Lehmann's bounds on three ³Σu⁺ levels of He₂H₃⁵⁺ (line, R = 1.5 bohr)

Two electrons move in the continuum around fixed nuclei: He(1), H(1), H(2), H(3) and He(2) lie on a line in that order, with spacing R, where R = 1.5. In atomic units Ĥ = h₁ + h₂ + 1/r₁₂, with h = −∇²/2 − 2/r_He(1) − 1/r_H(1) − 1/r_H(2) − 1/r_H(3) − 2/r_He(2). Energies omit the nuclear repulsion, 2·1/1.5 + 2·2/1.5 + 1/3 + 2·2/3 + 2·2/4.5 + 4/6 ≈ 7.222. The point group is D∞h, of whose rotations about the z axis only multiples of 45° are used to sort the states. In the sector ³Σu⁺ (transforming like z), the levels are E₀ ≤ E₁ ≤ …, with each multiplet counted once. Enclose the lowest few together.

Energy bounds are rounded outwards (lower ones and ρ down, upper ones up), and certified gaps are rounded up. Heights above E₀ and their percentages come from the printed bounds.

The states of h below −1.18 are counted by the eigenvalues above 1 of its Birman–Schwinger kernel. Expanding that in 1925 Sturmians, with a bound on the rest, shows that eigenvalue number 24 is at most 0.976, so there are only 23: 5×σg + 4×σu + 3×πu + 2×πg + δg + δu. Gaussian orbitals |i⟩ approximate those, and πg + σg more allow for correlation. Bounds on their residuals prove h ≥ Σ eᵢ|i⟩⟨i| − 1.18(1 − P), where P projects on all 26. These are the main ones used below, with their radius about the centre of charge, their mean inverse distance from each kind of centre (which shows where they sit) and their e:

orbital | √⟨r²⟩ | ⟨1/r_He(1)⟩ | ⟨1/r_H(1)⟩ | ⟨1/r_H(2)⟩ | e
1σg | 2.78 | 0.96 | 0.56 | 0.43 | −3.658
1σu | 2.87 | 1.01 | 0.54 | 0.38 | −3.640
2σg | 1.74 | 0.49 | 0.68 | 1.07 | −3.102
2σu | 2.17 | 0.56 | 0.81 | 0.61 | −2.626
3σg | 2.3 | 0.51 | 0.70 | 0.83 | −1.994
4σg | 3.1 | 0.31 | 0.40 | 0.44 | −1.726
3σu | 3.8 | 0.37 | 0.34 | 0.30 | −1.591

Without repulsion a configuration has its bare energy, the sum of its e. A state with an electron outside P is only known to lie above −3.658 − 1.18 = −4.838, a ceiling on every bound from these orbitals. Bazley's projection restores part of the repulsion: by Cauchy–Schwarz, 1/r₁₂ is at least the operator that is (Q r₁₂ Q)⁻¹ on a set Q of configurations and 0 elsewhere, so that replacement lowers every level.

Alone in Q, a configuration is lifted by 1/⟨r₁₂⟩, which is less than its true ⟨1/r₁₂⟩, while the others stay at their bare energies. The lowest few are:

sector | configuration | bare | ⟨r₁₂⟩ | bare + 1/⟨r₁₂⟩ | ⟨1/r₁₂⟩
³Σu⁺ | 1σg 1σu | −3.658 − 3.640 = −7.298 | 5.377 | −7.11 | 0.195
³Σu⁺ | 1σu 2σg | −3.640 − 3.102 = −6.742 | 3.249 | −6.43 | 0.373
³Σu⁺ | 1σg 2σu | −3.658 − 2.626 = −6.284 | 3.182 | −5.97 | 0.417
³Σu⁺ | 2σg 2σu | −3.102 − 2.626 = −5.728 | 3.014 | −5.40 | 0.413
³Σu⁺ | 1σu 3σg | −3.640 − 1.994 = −5.634 | 3.286 | −5.33 | 0.418
³Σu⁺ | 1σu 4σg | −3.640 − 1.726 = −5.366 | 3.934 | −5.11 | 0.303
³Σu⁺ | 1σg 3σu | −3.658 − 1.591 = −5.249 | 4.272 | −5.01 | 0.313

That projection supplies a ρ ≤ Eₙ. Take the lowest n Ritz functions ψ of K correlated Gaussians, with upper bounds λ and residuals r = (Ĥ − λ)ψ. If their matrix of (Ĥ − x)(Ĥ − ρ) has k negative eigenvalues, then at least k levels lie between x and ρ, so Eₙ₋ₖ > x. That is Lehmann's bound. Even with half its kinetic energy, h is certified to stay above −7.6. So with T the electrons' kinetic energy and any s > 0, Ĥ + c ≥ (T + s)/2 for c = 15.2 + s/2. Dividing the product by Ĥ + c gives a weighted bound, in which (ρ + c)μ takes the place of ‖r‖² when x is near λ, for a certified μ ≥ 2⟨r|(T + s)⁻¹|r⟩. For comparison, "one by one" estimates the gap from applying that to single functions from the top down, each taking as its ρ the better of the result for the level above and Bazley's bound on it.

³Σu⁺ has 6·4 (σg⊗σu) + 3·3 (πu⊗πg) + 1·1 (δg⊗δu) = 34 configurations. With Q made from the lowest orbitals:

orbitals | size of Q | E₀ ≥ | E₁ ≥ | E₂ ≥ | E₃ ≥
2 | 1 | −7.113 | −6.742 | −6.284 | −5.728
3 | 2 | −7.109 | −6.422 | −6.284 | −5.728
4 | 4 | −7.108 | −6.405 | −5.923 | −5.634
7 | 6 | −7.108 | −6.404 | −5.902 | −5.366
12 | 10 | −7.108 | −6.403 | −5.902 | −5.350
23 | 27 | −7.107 | −6.402 | −5.897 | −5.344
25 | 30 | −7.107 | −6.401 | −5.897 | −5.344
26 | 34 | −7.107 | −6.401 | −5.897 | −5.343

Take n = 3, ρ = −5.343, s = 5 and c = 17.7. In brackets is each Ritz value's gap to its weighted lower bound, with both rounded outwards:

K | λ₀ | λ₁ | λ₂ | seconds
12 | −7.067 (0.674) | −6.339 (1.120) | −5.817 (1.380) | 0.4
24 | −7.0971 (0.1129) | −6.381 (0.306) | −5.862 (0.653) | 0.9
48 | −7.1037 (0.0217) | −6.3937 (0.0563) | −5.878 (0.164) | 2.4
96 | −7.1049 (0.0031) | −6.3957 (0.0083) | −5.882 (0.023) | 9.1
192 | −7.10514 (0.00030) | −6.39608 (0.00094) | −5.8825 (0.0024) | 33
384 | −7.105154 (0.000037) | −6.39611 (0.00012) | −5.88253 (0.00033) | 140

At K = 384, the certified gaps compare with the estimates from the matrix's diagonal alone:

level | ‖r‖²/(ρ − λ) | unweighted gap | μ(ρ + c)/(ρ − λ) | weighted gap | one by one
E₀ | 0.129/1.762154 ≈ 0.073 | 0.076 | 5.11×10⁻⁶·12.357/1.762154 ≈ 3.6×10⁻⁵ | 0.000037 | 8.1×10⁻⁵
E₁ | 0.112/1.05311 ≈ 0.11 | 0.11 | 9.55×10⁻⁶·12.357/1.05311 ≈ 0.00011 | 0.00012 | 0.00022
E₂ | 0.116/0.53953 ≈ 0.22 | 0.22 | 1.37×10⁻⁵·12.357/0.53953 ≈ 0.00031 | 0.00033 | 0.00031

level | leading configurations (uncertified) | best enclosure | height above E₀
E₀ | 1σg 1σu over 99% | [−7.105191, −7.105154] | —
E₁ | 1σu 2σg 94% | [−6.39623, −6.39611] | [0.708924, 0.709081] (±0.011%)
E₂ | 1σg 2σu 91% | [−5.88286, −5.88253] | [1.222294, 1.222661] (±0.015%)